Which solvable potential comes closest to a linear potential with an exponential centre?

In the continuum in three dimensions, H = −∇² + V(r) (ħ = 1, mass ½), with V(r) = r − 2e^(−3r). With n radial nodes, bound the levels (n = 0, ℓ = 0), (n = 0, ℓ = 1), (n = 0, ℓ = 2) and (n = 1, ℓ = 1) by pointwise comparison with solvable potentials. Errors, in brackets, are relative to the kinetic energy.

Bounds are rounded outwards (lower ones down, upper ones up). Errors and the gap come from the printed numbers.

Let U be V plus the centrifugal term. If U − W ≥ c everywhere, min–max puts each level above c plus W's level, and U − W ≤ c puts it below. Each c is proved in interval arithmetic, for rounded parameters. Only some of the forms tried are listed. On each side the last is the best, leaving aside any that barely improves on a simpler one. Errors are measured from the middle of the node count's interval.

For n = 0, ℓ = 0, U = r − 2e^(−3r), and a validated node count gives 2.2498 < E < 2.2499, with a kinetic energy near 0.847.
- The Coulomb form, W = s(s − 1)/r² − b/r, has the level −b²/(2n + 2s)². With s = 1 and b = 1.66: W = −1.66/r and U − W ≥ 2.5286, tightest at r ≈ 1.2. Adding −(1.66/2)² ≈ −0.6889 gives E ≥ 1.839 (49%).
- The Pöschl–Teller form, W = α²s(s − 1)/sinh²(αr) − α²b(b + 1) sech²(αr), has the level −α²(b − s − 2n)² if b > s + 2n. With α = 0.47, s = 0.87 and b = 3.29: W = −0.02498379/sinh²(0.47r) − 3.11780469 sech²(0.47r) and U − W ≥ 3.4485, tightest at r ≈ 0.52 and 2.0. Adding −(0.47·2.42)² ≈ −1.2937 gives E ≥ 2.154 (11%).
- From below, the search found no gain from moving s away from 1 in the Coulomb form.
- The oscillator form, W = s(s − 1)/r² + b²r², has the level b(4n + 2s + 1). With s = 1 and b = 0.567: W = 0.321489r² and U − W ≤ 0.7608, tightest at r ≈ 1.6. Adding 0.567·3 ≈ 1.7010 gives E ≤ 2.462 (25%).
- The trigonometric Rosen–Morse form, W = s(s − 1)α²/sin²(αr) − bα cot(αr), has the level −b²/(2n + 2s)² + α²(n + s)² inside a wall at π/α. With α = 0.78, s = 1.25 and b = 1.61: W = 0.190125/sin²(0.78r) − 1.2558 cot(0.78r) and U − W ≤ 1.8209, tightest at r ≈ 0.63 and 2.1. Adding 0.975² − (1.61/2.5)² ≈ 0.5359 gives E ≤ 2.357 (13%).
- From above, the search found no gain from moving s away from 1 in the oscillator form.
The gap is 24%. This is how far the two best curves lie from U:
r | 0.37 | 0.79 | 1.4 | 2.2 | 3.1
probability inside r | 2% | 15% | 49% | 85% | 98%
Pöschl–Teller, below | 0.106 | 0.052 | 0.051 | 0.008 | 0.266
trigonometric Rosen–Morse, above | 0.227 | 0.014 | 0.040 | 0.001 | 0.576

For n = 0, ℓ = 1, U = r − 2e^(−3r) + 2/r², and a validated node count gives 3.3443 < E < 3.3444, with a kinetic energy near 1.14.
- Coulomb, with s = 2 and b = 4: W = 2/r² − 4/r and U − W ≥ 3.994, tightest at r ≈ 2.0. Adding −(4/4)² ≈ −1.000 gives E ≥ 2.99 (31%).
- Pöschl–Teller, with α = 0.24, s = 1.83 and b = 9.02: W = 0.08748864/sinh²(0.24r) − 5.20591104 sech²(0.24r) and U − W ≥ 6.303, tightest at r ≈ 1.3 and 2.9. Adding −(0.24·7.19)² ≈ −2.9777 gives E ≥ 3.325 (1.7%).
- Oscillator, with s = 2 and b = 0.469: W = 2/r² + 0.219961r² and U − W ≤ 1.135, tightest at r ≈ 2.3. Adding 0.469·5 ≈ 2.345 gives E ≤ 3.48 (12%).
- Trigonometric Rosen–Morse, with α = 0.49, s = 2.51 and b = 3.97: W = 0.91000301/sin²(0.49r) − 1.9453 cot(0.49r) and U − W ≤ 2.5004, tightest at r ≈ 1.3 and 2.9. Adding 1.2299² − (3.97/5.02)² ≈ 0.8872 gives E ≤ 3.388 (3.8%).

For n = 0, ℓ = 2, U = r − 2e^(−3r) + 6/r², and a validated node count gives 4.2442 < E < 4.2443, with a kinetic energy near 1.42.
- Coulomb, with s = 3 and b = 6.84: W = 6/r² − 6.84/r and U − W ≥ 5.229, tightest at r ≈ 2.6. Adding −(6.84/6)² ≈ −1.300 gives E ≥ 3.92 (23%).
- Pöschl–Teller, with α = 0.19, s = 2.82 and b = 13: W = 0.18527964/sinh²(0.19r) − 6.5702 sech²(0.19r) and U − W ≥ 7.9743, tightest at r ≈ 3.6. Adding −(0.19·10.18)² ≈ −3.7411 gives E ≥ 4.233 (0.79%).
- Oscillator, with s = 3 and b = 0.415: W = 6/r² + 0.172225r² and U − W ≤ 1.452, tightest at r ≈ 2.9. Adding 0.415·7 ≈ 2.905 gives E ≤ 4.36 (8.2%).
- Trigonometric Rosen–Morse, with α = 0.37, s = 3.8 and b = 7.07: W = 1.456616/sin²(0.37r) − 2.6159 cot(0.37r) and U − W ≤ 3.1573, tightest at r ≈ 1.9 and 3.6. Adding 1.406² − (7.07/7.6)² ≈ 1.1114 gives E ≤ 4.269 (1.7%).

For n = 1, ℓ = 1, U = r − 2e^(−3r) + 2/r², and a validated node count gives 4.8668 < E < 4.8669, with a kinetic energy near 1.65.
- Coulomb, with s = 2 and b = 6.88: W = 2/r² − 6.88/r and U − W ≥ 5.245, tightest at r ≈ 2.6. Adding −(6.88/6)² ≈ −1.315 gives E ≥ 3.93 (57%).
- Pöschl–Teller, with α = 0.19, s = 1.81 and b = 13.4: W = 0.05292621/sinh²(0.19r) − 6.965856 sech²(0.19r) and U − W ≥ 8.1492, tightest at r ≈ 1.2 and 4.2. Adding −(0.19·9.59)² ≈ −3.3200 gives E ≥ 4.829 (2.3%).
- Oscillator, with s = 2 and b = 0.382: W = 2/r² + 0.145924r² and U − W ≤ 1.714, tightest at r ≈ 3.4. Adding 0.382·9 ≈ 3.438 gives E ≤ 5.16 (18%).
- Trigonometric Rosen–Morse, with α = 0.4, s = 2.69 and b = 5.48: W = 0.727376/sin²(0.4r) − 2.192 cot(0.4r) and U − W ≤ 3.337, tightest at r ≈ 1.2 and 4.2. Adding 1.476² − (5.48/7.38)² ≈ 1.6272 gives E ≤ 4.965 (5.9%).

By these comparisons, the step from (n = 0, ℓ = 2) up to (n = 1, ℓ = 1) is between 0.56 and 0.74, which proves their order.